Classical Heisenberg spins on the rectangular lattice, with J₁, J₂ and J₄

The infinite rectangular lattice consists of the integer points (x, y), with metric R² = x² + 2y². Each site has a classical unit vector S in three dimensions, and H = Σ J Sᵢ·Sⱼ, counting each pair once, with couplings labelled by symmetry class.

class | R² | example | pairs per site
1 | 1 | (0,0) to (1,0) | 1
2 | 2 | (0,0) to (0,1) | 1
4 | 4 | (0,0) to (2,0) | 1

Bound the ground-state energy per site, E₀, for (J₁, J₂, J₄) = (8, −1, 4), (−20, 2, 3), (5, 1, 5) and (−8, 3, 4).

Upper bounds given as decimals are rounded up. Gaps come from the printed bounds.

The Luttinger–Tisza method relaxes |S| = 1 on every site to ⟨|S|²⟩ = 1 on average. The energy is then a quadratic form in Fourier modes, so E₀ ≥ min λ(k), where λ is Λ = ½ Σ J e^(ik·r), summed over the separations r. Here k·r = ux + vy.
Λ = J₁ cos u + J₂ cos v + J₄ cos 2u

Symmetric points of the zone give:
k₁ = (0°, 0°): J₁ + J₂ + J₄
k₂ = (180°, 0°): J₂ + J₄ − J₁
k₃ = (0°, 180°): J₁ − J₂ + J₄
k₄ = (180°, 180°): J₄ − J₁ − J₂

For (8, −1, 4), in terms of each class's mean C = ⟨Sᵢ·Sⱼ⟩, the energy per site is E = 8C₁ − C₂ + 4C₄ ≥ −13. A squared sum of the spins a, b, c, … of a cluster is never negative, and averaging it over the cluster's symmetry images constrains these means. Brackets give the classes of its pairs.
On the straight row a (0,0), b (1,0), c (2,0) [ab, bc in class 1; ac in 4], L₁ = ⟨|a + b + c|²⟩ = 3 + 4C₁ + 2C₄ ≥ 0. So E + 7 = 2L₁ + (1 − C₂) ≥ 0.
In floating point, λ = 11, −5, 13, −3 at the symmetric points. A numerical search suggests the line k = (q, 0). Along it, with t = cos q, λ = 8t² + 8t − 5, which is least at t = −1/2, where it is −7. The least found is −7, at k = (120°, 0°).
Coplanar spins at azimuth k·r on the site at r, with k = (120°, 0°), all at polar angle 90° (as whenever none is given), have C = (−1/2, 1, −1/2) and E = −7. So E₀ = −7. Relative to the size of the upper bound, the gaps were 86% (bonds) and 0 (squares). The lower bound used only ⟨|S|²⟩ = 1, so it holds for every mode. The uniform mode has eigenvalue 11, so at magnetization M, E ≥ −7 + 18M², and a field h ≥ 36, which adds −hM, saturates the spins.

For (−20, 2, 3), E = −20C₁ + 2C₂ + 3C₄ ≥ −25.
On the sites of L₁, ⟨|2b − a − c|²⟩ = 6 − 8C₁ + 2C₄, so L₂ = 3 − 4C₁ + C₄ ≥ 0. So E + 19 = 3L₂ + 8(1 − C₁) + 2(1 + C₂) ≥ 0.
Here λ = −15, 25, −19, 21 at the symmetric points. The least found is −19, at k₃.
Collinear spins with k = (0°, 180°) have C = (1, −1, 1) and E = −19. So E₀ = −19. The gaps were 32% (bonds) and 0 (squares).

For (5, 1, 5), E = 5C₁ + C₂ + 5C₄ ≥ −11.
On the sites of L₁, L₃ = ⟨|2a + b + 2c|²⟩ = 9 + 8C₁ + 8C₄ ≥ 0. So E + 53/8 = (5/8)L₃ + (1 + C₂) ≥ 0.
Here λ = 11, 1, 9, −1 at the symmetric points. A numerical search suggests the line k = (q, 180°). Along it, with t = cos q, λ = 10t² + 5t − 6, which is least at t = −1/4, where it is −53/8. The least found is −53/8, at k = (104.5°, 180°).
Coplanar spins with k = (104.5°, 180°) have C = (−0.2503800, −1, −0.8746197) and E ≤ −6.6249. So −53/8 ≤ E₀ ≤ −6.6249. The gaps were 66% (bonds) and 0.0015% (squares, at the level of rounding).

For (−8, 3, 4), E = −8C₁ + 3C₂ + 4C₄ ≥ −15.
On the sites of L₁, L₄ = ⟨|a − b + c|²⟩ = 3 − 4C₁ + 2C₄ ≥ 0. So E + 9 = 2L₄ + 3(1 + C₂) ≥ 0.
Here λ = −1, 15, −7, 9 at the symmetric points. A numerical search suggests the line k = (q, 180°). Along it, with t = cos q, λ = 8t² − 8t − 7, which is least at t = 1/2, where it is −9. The least found is −9, at k = (60°, 180°).
Coplanar spins with k = (60°, 180°) have C = (1/2, −1, −1/2) and E = −9. So E₀ = −9. The gaps were 67% (bonds) and 0 (squares).